Γ₈⊗(e + t₂) Jahn–Teller model: which of two sectors lies lower

An electronic quartet is coupled to five degenerate vibrations aᵢ through Hermitian 4×4 matrices with ΓᵢΓₖ + ΓₖΓᵢ = 2δᵢₖ. Their number of quanta, N = Σaᵢ†aᵢ, has no cut-off, and in units of one quantum
H = N + 0.8ΣᵢΓᵢ(aᵢ + aᵢ†).
E₁ is the lowest energy among the states that H connects to a state with no quanta, and E₂ the same for a state of one quantum that ΣΓᵢaᵢ annihilates. Enclose E₂ − E₁.

Bounds are rounded outwards (lower ones down, upper ones up), and pivots are rounded down. Gaps come from the printed numbers.

First sector. With A = ΣΓᵢaᵢ, anticommutation gives AA† + A†A = 2N + 5. So repeated A† generates a chain from N = 0, along which A†A takes the values 0, 5, 2, 7, 4, …. In this chain d(n) = ⟨n|H|n⟩ and β(n) = ⟨n−1|H|n⟩², counting sites from 0.
d(2j) = 2j, β(2j) = 0.64(2j).
d(2j+1) = 2j + 1, β(2j+1) = 0.64(2j+5).
Thus d = 0, 1, 2, 3, 4, 5, 6, 7, … and β = 0, 3.2, 1.28, 4.48, 2.56, 5.76, 3.84, 7.04, ….

Second sector. The other chain is built likewise from N = 1, along which A†A takes the values 0, 7, 2, 9, 4, ….
d(2j) = 2j + 1, β(2j) = 0.64(2j).
d(2j+1) = 2j + 2, β(2j+1) = 0.64(2j+7).
Thus d = 1, 2, 3, 4, 5, 6, 7, 8, … and β = 0, 4.48, 1.28, 5.76, 2.56, 7.04, 3.84, 8.32, ….

In the first sector, ψ = (20, −17, 8, −4, 1) has Σψ² = 770 and Σdψ² = 289 + 128 + 48 + 4 = 469, and the links subtract 2(340√3.2 + 136√1.28 + 32√4.48 + 4√2.56) ≥ 1672.41, so ⟨H⟩ ≤ (469 − 1672.41)/770 ≤ −1.562. For any weight q > 0, a link can lower the energy by at most qψ(n)² + (β/q)ψ(n−1)², by a completed square. So H ≥ diag R, with R(n) = d(n) − q(n) − β(n+1)/q(n+1) and q(0) = 0. In the second sector, q(2j) = 0.8(2j) and q(2j+1) = 0.4(2j+7) give
R(2j) = 2j + 1 − 0.8(2j) − 1.6 = 0.4j − 0.6,
R(2j+1) = 2j + 2 − 0.4(2j+7) − 0.8 = 1.2j − 1.6.
Beyond site 4, R(n) ≥ R(6) = 0.6 ≥ x = −0.884, so there the pivots of H − x, eliminated inwards by p(n) = d(n) − x − β(n+1)/p(n+1), are at least q(n). From q(5) = 4.4, rounding down:
p(4): 5.884 − 7.04/4.4 → 4.284
p(3): 4.884 − 2.56/4.284 → 4.286
p(2): 3.884 − 5.76/4.286 → 2.54
p(1): 2.884 − 1.28/2.54 → 2.38
p(0): 1.884 − 4.48/2.38 → 0.001
All are positive, so E₂ ≥ −0.884 > −1.562 ≥ E₁.

Conversely, for E₂, ψ = (20, −18, 8, −4, 1) has Σψ² = 805 and Σdψ² = 400 + 648 + 192 + 64 + 5 = 1309, and the links subtract 2(360√4.48 + 144√1.28 + 32√5.76 + 4√2.56) ≥ 2016.18, so ⟨H⟩ ≤ (1309 − 2016.18)/805 ≤ −0.878. For E₁, q(2j) = 0.8(2j) and q(2j+1) = 0.5(2j+5) give
R(2j) = 2j − 0.8(2j) − 1.28 = 0.4j − 1.28,
R(2j+1) = 2j + 1 − 0.5(2j+5) − 0.8 = j − 2.3.
Beyond site 4, R(n) ≥ R(5) = −0.3 ≥ x = −1.568, and from q(5) = 4.5:
p(4): 5.568 − 5.76/4.5 → 4.288
p(3): 4.568 − 2.56/4.288 → 3.97
p(2): 3.568 − 4.48/3.97 → 2.439
p(1): 2.568 − 1.28/2.439 → 2.043
p(0): 1.568 − 3.2/2.043 → 0.001
Hence 0.678 ≤ E₂ − E₁ ≤ −0.878 + 1.568 = 0.69.

With more digits, and the two gaps' sum relative to the splitting of about 0.684:
last site kept | E₁ | E₂ | both gaps/splitting | decided | time
1 | [−1.70, −1.35] | [−1.02, −0.67] | 1.0 | yes | 6 ms
2 | [−1.581, −1.499] | [−0.906, −0.810] | 0.26 | yes | 6 ms
3 | [−1.573, −1.555] | [−0.889, −0.870] | 0.054 | yes | 6 ms
4 | [−1.5671, −1.5639] | [−0.8832, −0.8793] | 0.010 | yes | 6 ms
6 | [−1.566066, −1.566019] | [−0.881690, −0.881631] | 1.5e-4 | yes | 7 ms
So 0.68432 ≤ E₂ − E₁ ≤ 0.68444 from the last row, against 1 without the coupling. The last row's upper states have ⟨N⟩ ≈ 0.634, against ⟨N⟩ ≈ 1.63 (uncertified).

With the couplings scaled by λ:
λ | E₂ − E₁
0.25 | [0.941, 0.942]
0.5 | [0.851, 0.852]
0.75 | [0.765, 0.766]
1 | [0.684, 0.685]
1.25 | [0.607, 0.608]
1.5 | [0.534, 0.535]
2 | [0.404, 0.405]